Bazley's matrices for the lowest Pᵉ state of two particles of masses 5 and 1 around a charge 2

In the continuum, with a fixed nucleus, in units of 1/2 bohr and 4 hartree,
H = p₁²/10 + p₂²/2 − 1/r₁ − 1/r₂ + 1/(2r₁₂).
Bound E, the bottom of the spectrum with L = 1 and even parity.

Final and intermediate bounds are rounded outwards (lower ones down, upper ones up), with their coefficients rounded in the safe direction. Gaps come from the printed bounds.

1. No repulsion. The lowest Pᵉ levels Eₖ are −3/4 (2p2p), −49/72 (2p3p), −21/32 (2p4p) and −129/200 (2p5p), with the continuum at −5/8, so E ≥ −0.75. The radial functions, before normalizing, are
2p of particle 1: r·e^(−5r/2); 2p of particle 2: r·e^(−r/2); 3p of particle 2: (6r − r²)e^(−r/3); 4p of particle 2: (80r − 20r² + r³)e^(−r/4).

2. The matrix B of r₁₂. With x < y the two radii, r₁₂'s Legendre series contains (x²/(3y) + y)P₀ and (x⁴/(7y³) − x²/(3y))P₂. Call the radial integrals Dₖ. For example, particle 1's 2p cloud, spherically averaged, lies at a mean distance r + 0.4/r − (0.4/r + 1 + r + 5r²/12)e^(−5r) from a point at radius r.
B₁₁ = D₀ − D₂/5 ≈ 5.11716, with D₀ ≈ 5.099642, D₂ ≈ −0.087565
B₁₂ = D₀ − D₂/5 ≈ −1.74141, with D₀ ≈ −1.74510, D₂ ≈ −0.01847
B₂₂ = D₀ − D₂/5 ≈ 12.5525, with D₀ ≈ 12.5443, D₂ ≈ −0.0409
B₁₃ = D₀ − D₂/5 ≈ −0.724576, with D₀ ≈ −0.7265802, D₂ ≈ −0.0100227
B₂₃ = D₀ − D₂/5 ≈ −3.74548, with D₀ ≈ −3.747756, D₂ ≈ −0.011355
B₃₃ = D₀ − D₂/5 ≈ 23.0297, with D₀ ≈ 23.02495, D₂ ≈ −0.02354

3. Projecting the repulsion. On any span of these states, 1/(2r₁₂) ≥ B⁻¹/2 by Cauchy–Schwarz, while states outside it keep at least the next bare level. With 2p2p alone, B₁₁ ≤ 5.1172 gives E ≥ min(−3/4 + 1/(2·5.1172), −49/72) = −49/72 ≥ −0.68056.
For more states, let M = 2B + diag(1/(Eₖ − e)). By Sylvester's law of inertia, the projected operator has as many levels below e as there are Eₖ < e, less the number of M's negative pivots. Each M below comes from the rounded B, and its pivots have the same signs with the exact B.
With 2p3p added, at e = −0.65798, above two bare levels, M ≈ [−0.63288, −3.48282; −3.48282, −19.1907] has pivots −0.63, −0.024. So E ≥ −0.65798.
With 2p4p added, at e = −0.65798, above two bare levels, M ≈ [−0.63288, −3.48282, −1.449152; −3.48282, −19.1907, −7.49096; −1.449152, −7.49096, 624.0941] has pivots −0.63, −0.024, 637. So E ≥ −0.65798.

4. A trial state. Couple the orbitals r·e^(−10r) (p) and r·e^(−r) (p), which have ⟨p²⟩ = 100 and 1, and ⟨1/r⟩ = 5 and 1/2.
The first has the potential 1/r − (1/r + 15 + 100r + 1000r²/3)e^(−20r), which over the second's radial density (4r⁴/3)e^(−2r) gives F⁰ ≈ 1/2 − 0.0000342 − 0.0000931 − 0.0001411 − 0.0001283 = 0.4996033. Slater's other integral is F² ≈ 0.0219375, and 1/r₁₂ gives F⁰ − F²/5 ≈ 0.495216.
Multiplying the exponents by t gives ⟨H⟩ ≤ 10.5t² − 5.252392t, whose minimum at t ≈ 0.2501 proves E ≤ −0.65684.

Result: −0.65798 ≤ E ≤ −0.65684. Relative to the trial energy's rise above step 1, 0.09316, the gaps are 25.5% (one state), 1.2% (two states) and 1.2% (three states). Removing the outer particle within this sector takes between 0.1273 and 0.1320 hartrees.

Second case. With a fixed nucleus, in units of 1/3 bohr and 9 hartree,
H = p₁²/10 + p₂²/2 − 1/r₁ − 1/r₂ + 1/(3r₁₂).

1. No repulsion. As in the last case.

2. The matrix B of r₁₂. As in the last case.

3. Projecting the repulsion. On any span of these states, 1/(3r₁₂) ≥ B⁻¹/3 by Cauchy–Schwarz, while states outside it keep at least the next bare level. With 2p2p alone, B₁₁ ≤ 5.1172 gives E ≥ min(−3/4 + 1/(3·5.1172), −49/72) ≥ −0.68487.
For more states, let M = 3B + diag(1/(Eₖ − e)).
With 2p3p added, at e = −0.68447, above one bare level, M ≈ [0.09129, −5.22423; −5.22423, 293.1216] has pivots 0.091, −5.84. So E ≥ −0.68447.
With 2p4p added, at e = −0.68426, above one bare level, M ≈ [0.14004, −5.22423, −2.173728; −5.22423, 307.6035, −11.23644; −2.173728, −11.23644, 104.7906] has pivots 0.14, 113, −4.58. So E ≥ −0.68426.
Likewise, at e = −0.65106, above three bare levels, M ≈ [5.24434, −5.22423, −2.173728; −5.22423, 3.7541, −11.23644; −2.173728, −11.23644, −123.5891] has pivots 5.24, −1.45, −0.63, so the second Pᵉ level is at least −0.65106.

4. A trial state. Couple the orbitals r·e^(−15r) (p) and r·e^(−2r) (p), which have ⟨p²⟩ = 225 and 4, and ⟨1/r⟩ = 15/2 and 1.
The first has the potential 1/r − (1/r + 45/2 + 225r + 1125r²)e^(−30r), which over the second's radial density (128r⁴/3)e^(−4r) gives F⁰ ≈ 1 − 0.0001916 − 0.0005071 − 0.0007457 − 0.0006580 ≈ 0.997898. Slater's other integral is F² ≈ 0.072215, and 1/r₁₂ gives F⁰ − F²/5 ≈ 0.983455.
Multiplying the exponents by t gives ⟨H⟩ ≤ 24.5t² − 8.172181t, whose minimum at t ≈ 0.1668 proves E ≤ −0.68147.

Result: −0.68426 ≤ E ≤ −0.68147. Relative to the trial energy's rise above step 1, 0.06853, the gaps are 5.0% (one state), 4.4% (two states) and 4.1% (three states). Removing the outer particle within this sector takes between 0.508 and 0.534 hartrees.

Third case. With a fixed nucleus, in units of 1/4 bohr and 16 hartree,
H = p₁²/10 + p₂²/2 − 1/r₁ − 1/r₂ + 1/(4r₁₂).

1. No repulsion. As in the last case.

2. The matrix B of r₁₂. As in the last case.

3. Projecting the repulsion. On any span of these states, 1/(4r₁₂) ≥ B⁻¹/4 by Cauchy–Schwarz, while states outside it keep at least the next bare level. With 2p2p alone, B₁₁ ≤ 5.1172 gives E ≥ min(−3/4 + 1/(4·5.1172), −49/72) ≥ −0.70115.
For more states, let M = 4B + diag(1/(Eₖ − e)).
With 2p3p added, at e = −0.69999, above one bare level, M ≈ [0.47264, −6.96564; −6.96564, 101.6650] has pivots 0.47, −0.99. So E ≥ −0.69999.
With 2p4p added, at e = −0.69966, above one bare level, M ≈ [0.60372, −6.96564, −2.898304; −6.96564, 102.5538, −14.98192; −2.898304, −14.98192, 115.1550] has pivots 0.60, 22.2, −4.45. So E ≥ −0.69966.
Likewise, at e = −0.65818, above two bare levels, M ≈ [9.57777, −6.96564, −2.898304; −6.96564, 5.5184, −14.98192; −2.898304, −14.98192, 610.2535] has pivots 9.58, 0.45, −36.1, so the second Pᵉ level is at least −0.65818.

4. A trial state. Couple the orbitals r·e^(−13r) (p) and r·e^(−2r) (p), which have ⟨p²⟩ = 169 and 4, and ⟨1/r⟩ = 13/2 and 1.
The first has the potential 1/r − (1/r + 39/2 + 169r + 2197r²/3)e^(−26r), which over the second's radial density (128r⁴/3)e^(−4r) gives F⁰ ≈ 1 − 0.00031605 − 0.00082173 − 0.00118694 − 0.00102868 = 0.99664660. Slater's other integral is F² ≈ 0.09129555, and 1/r₁₂ gives F⁰ − F²/5 ≈ 0.978387.
Multiplying the exponents by t gives ⟨H⟩ ≤ 18.9t² − 7.255403t, whose minimum at t ≈ 0.1919 proves E ≤ −0.69630.

Result: −0.69966 ≤ E ≤ −0.69630. Relative to the trial energy's rise above step 1, 0.0537, the gaps are 9.0% (one state), 6.9% (two states) and 6.3% (three states). Removing the outer particle within this sector takes between 1.140 and 1.195 hartrees.